A lower bound from overlapping impurity models for the dication of heptafulvalene in the Hubbard model

The neutral parent is C₁₄H₁₂, with the SMILES C1=CC=CC(=C2C=CC=CC=C2)C=C1. Its 14 carbons, numbered in that order, have one π orbital each, and the 15 bonds are 1–2–…–12, 13–14, 1–14, 5–13 and 6–12. The Hamiltonian is H = −Σ tᵢⱼhᵢⱼ + U Σ nᵢ↑nᵢ↓, where hᵢⱼ = Σσ (c†ᵢσ cⱼσ + h.c.) hops along a bond. The hopping tᵢⱼ is 1.1 on 1–2, 3–4, 5–6, 7–8, 9–10, 11–12 and 13–14, and 0.9 on the other bonds, with U = 1.5.

We bound E₀, the lowest energy of this finite lattice model with 12 π electrons, by writing H as small impurity models plus free electrons.

Bounds are rounded outwards (lower ones down, upper ones up). Gaps and their percentages come from the printed numbers.

The Hückel levels are −2.231, −1.901, −1.506, −1.283 (twice), −0.962, −0.029, 0.573 (twice), 0.703, 1.566, 1.810 (twice) and 2.160, so 12 free electrons close a shell below a gap of 0.933. The best determinant found gives −14.474 and a matrix-product state of bond dimension 320 gives E₀ ≤ −14.946. The difference, 0.472, serves as the correlation energy.

Let P be the spin-summed density matrix of free electrons at a temperature τ. For τ = 0.3, the best of seven tried for single atoms, the chemical potential is −0.44 and the occupations, each rounded from its full value, are 1.99, 1.98, 1.95, 1.89 (×2), 1.71, 0.41, 0.07 (×2), 0.04 and under 0.01 (×4). In P, atom i is tied to just one other orbital, its bath fᵢ ∝ Σ Pᵢⱼcⱼ over j ≠ i. Since 1.5n↑n↓ = 0.75(n − 1)² + 0.75(n − 1), we take from H, for each atom, the two-orbital piece 0.75(nᵢ − 1)² − vΣσ(c†ᵢσfᵢσ + h.c.) + a(nᵢ − 1) + b(Σσ f†ᵢσfᵢσ − 1), with fᵢ normalized. What remains has no interaction, and the lowest energies of all the parts add up to a lower bound, although the fᵢ overlap. A piece's lowest energy is taken over all electron numbers. Below, fᵢ is row i of 100P, rounded and without its smallest entries, for the first of the equivalent atoms; v, a and b are tuned; and the slack is the piece's mean in the symmetry-averaged trial state less its bound.

atoms | fᵢ ∝ | v | a | b | energy ≥ | slack
1, 2, 9, 10 | 69c₂ + 52c₁₄ − 17c₄ − 15c₅ + 13c₃ + 13c₁₃ + 4c₇ + 4c₁₂ | 0.44 | 0.62 | 0.34 | −0.6039 | 0.036
3, 8, 11, 14 | 69c₄ + 52c₂ − 15c₁₃ − 15c₁₄ + 13c₁ + 12c₅ − 7c₆ − 4c₇ − 4c₁₂ | 0.49 | 0.45 | 0.15 | −0.6948 | 0.028
4, 7, 12, 13 | 69c₃ + 49c₅ − 17c₁ − 15c₁₄ + 13c₂ − 9c₇ − 9c₁₂ + 8c₁₃ + 6c₆ − 4c₈ + 4c₉ + 4c₁₀ − 4c₁₁ | 0.45 | 0.64 | 0.34 | −0.6207 | 0.028
5, 6 | 51c₆ + 49c₄ + 49c₁₃ − 15c₁ − 15c₂ + 12c₃ + 12c₁₄ − 7c₈ − 7c₁₁ + 6c₇ + 6c₁₂ | 0.42 | 0.63 | 0.31 | −0.5687 | 0.036

The 14 pieces add up to at least −8.815. H's one-body matrix less theirs has eigenvalues e = −2.200, −1.752, −1.494, −1.066 (twice), −1.063, −1.062, −1.061 (twice), −0.874, −0.100, 0.149 (twice) and 0.460, and the remainder is Σ e(n − 1) over those orbitals, plus (U/2)(12 − 14) = −1.5. With 12 electrons Σ e(n − 1) is at least −5.242, so E₀ ≥ −1.5 − 5.242 − 8.815 = −15.557. The 14 pieces' slacks add up to 0.440, which is 72% of the 0.611 between this and the upper bound. The pieces take so much hopping that the gap at the Fermi level shrinks from 0.933 to almost nothing in the remainder.

With P unrounded, τ sets how far the baths reach. A piece can also be a bond with its baths (orthogonalized to it and each other), any one-body terms and tuned shares of U. Each bound is found and verified in about 0.09 s for atoms and 0.5 s for bonds, and gaps are shares of the correlation energy.

τ | neighbours' share of Σ Pᵢⱼ², i ≠ j | E₀ ≥ from 14 atoms | gap | E₀ ≥ from 15 bonds | gap
0.1 | 83% | −15.754 | 171% | −15.187 | 51%
0.2 | 86% | −15.638 | 147% | −15.186 | 51%
0.3 | 89% | −15.549 | 128% | −15.185 | 51%
0.5 | 94% | −15.549 | 128% | −15.163 | 46%
0.7 | 97% | −15.606 | 140% | −15.176 | 49%
1 | 99% | −15.704 | 161% | −15.233 | 61%
2 | 99.8% | −15.852 | 192% | −15.326 | 81%

At τ = 0.5, the 18 connected triples with their baths (up to six orbitals, 14 s) give E₀ ≥ −15.026, a gap of 17%. Without baths, the bounds and gaps are −18.334 (718%) for atoms, −17.247 (488%) for bonds, −15.982 (219%) for triples and −15.455 (108%) for connected sets of four. At best, −15.026 ≤ E₀ ≤ −14.946. At other U, the best of those temperatures give:

U | best determinant | E₀ ≤ | τ | E₀ ≥ from atoms | gap | τ | E₀ ≥ from bonds | gap
0.5 | −17.046 | −17.100 | 0.1 | −17.196 | 178% | 0.1 | −17.129 | 54%
1 | −15.760 | −15.972 | 0.3 | −16.287 | 149% | 0.1 | −16.084 | 53%
2 | −13.189 | −14.017 | 0.5 | −14.896 | 106% | 0.7 | −14.330 | 38%
4 | −8.683 | −11.178 | 1 | −13.058 | 75% | 1 | −11.914 | 29%
8 | −5.630 | −8.286 | 1 | −11.611 | 125% | 1 | −9.631 | 51%